Rydberg blockade on a 10-site patch of the triangular lattice, at detuning Δ = 3

10 atoms sit on a triangular grid of spacing 1 (dots are empty):
   1   2   .
 3   4   5
   6   7   8
 .   9  10
A radius of 1.9 blockades 30 pairs. No such pair may be doubly excited. In units of half the Rabi frequency, H = −Σ σˣᵢ − Δk on the allowed configurations, where k counts excited atoms and Δ = 3. Bound the lowest energy E₀.

Bounds, including those on Hψ/ψ, ⟨k⟩ and the cliques' levels, are rounded outwards (lower ones down, upper ones up). Widths come from the printed bounds.

Keeping the blockade only inside the cliques {1,2,3,4}, {5,7,8,10}, {6,9} enlarges the space, which can only lower the energy. Each clique is then a superatom whose drive grows as √size, with lowest level −(3 + √(9 + 4×4))/2 = −4 and −(3 + √(9 + 4×2))/2 > −3.562, so E₀ ≥ −2×4 − 3.562 = −11.562.

Off-diagonal elements are ≤ 0, so E₀ ≥ min Hψ/ψ for any ψ > 0 (Barta). The N(k) configurations with k excitations leave at most F(k) atoms free to be excited. Take ψ = 1.16ᵏ. Then Hψ/ψ (last column) is lowest for an excited set that leaves the most free:
k | N | such a set | its free atoms | F | −k/1.16 − 3k − 1.16F ≥
0 | 1 | {} | {1…10} | 10 | −11.6
1 | 10 | {1} | {7,8,9,10} | 4 | −8.51
2 | 15 | {2,6} | {8} | 1 | −8.89
3 | 2 | {2,6,8} | {} | 0 | −11.59
So this ψ gives E₀ ≥ −11.60. From above, ψ = 6.7ᵏ weights the rows by N×44.89ᵏ ≈ 1, 449, 30,227, 180,917. The unrounded weights give ⟨k⟩ ≥ 2.85289, so E₀ ≤ −(3 + 2/6.7)⟨k⟩ ≤ −9.41.

Now let ψ be any function of k. Barta gives E₀ ≥ −10.09 if every ratio r(k) = ψ(k+1)/ψ(k) has F(k)r(k) ≤ 10.09 − 3k − k/r(k−1). Rounding each down:
  r(0) = 10.09/10 → 1.009
  r(1) = (10.09 − 3 − 1/1.009)/4 → 1.524
  r(2) = (10.09 − 6 − 2/1.524)/1 → 2.777
and finally 10.09 − 9 − 3/2.777 ≈ 0.0097 ≥ 0. This is a tridiagonal eigenproblem with squared off-diagonals (k+1)F(k) = 10, 8, 3. Rayleigh's upper bound replaces F(k) by its mean (k+1)N(k+1)/N(k), giving 10, 2²×15/10 ≈ 6.00, 3²×2/15 ≈ 1.20.

Or each excited atom brings its own factor:
atoms | neighbours | factor | true occupation ≈
1, 10 | 1: {2…6} | 0.41 | 0.001
2, 3, 8, 9 | 2: {1,3,4,5,7} | 1.55 | 0.45
5, 6 | 5: {1,2,4,6,7,8,10} | 1.55 | 0.45
4, 7 | 4: {1,2,3,5…9} | 0.41 | 0.0001
Of the 28 configurations, none is worse than the first of these three:
  none excited, all free: −4×0.41 − 6×1.55 ≥ −10.940
  {2,6,8} excited, none free: −9 − 3/1.55 ≥ −10.936
  {1,7} excited, none free: −6 − 2/0.41 ≥ −10.879
So E₀ ≥ −10.940, against −11.60 with one factor.

Barta's and Rayleigh's bounds, each optimized separately, with parameters counted after symmetry and widths relative to the 0.929663 that driving provably gains below −9:
  ψ(k), from the two tridiagonal eigenvalues (3 parameters): [−10.0832, −9.5002], 63%
  a factor per excited atom (4 parameters): [−10.9332, −9.7973], 122%
  × a function of k (6 parameters): [−10.0138, −9.8150], 21%
  × a factor per free atom (10 parameters): [−9.92982, −9.92957], 0.027%
  × pair factors at distance 2 in the blockade graph (11 parameters): [−9.929665, −9.929663], <0.001%
  eigenvector (all 28 configurations): [−9.929664, −9.929663]

Eigenvectors also give E₀ ≥ −9.256 at Δ = 2.75 and −10.6145 at 3.25. By concavity in Δ, the ground state's ⟨k⟩ lies between 4(9.929663 − 9.256) = 2.694652 and 4(10.6145 − 9.929663) = 2.739348. So a measurement finds one of the 2 maximum independent sets with probability ≥ ⟨k⟩ − 2 ≥ 0.694652 (numerically 0.75).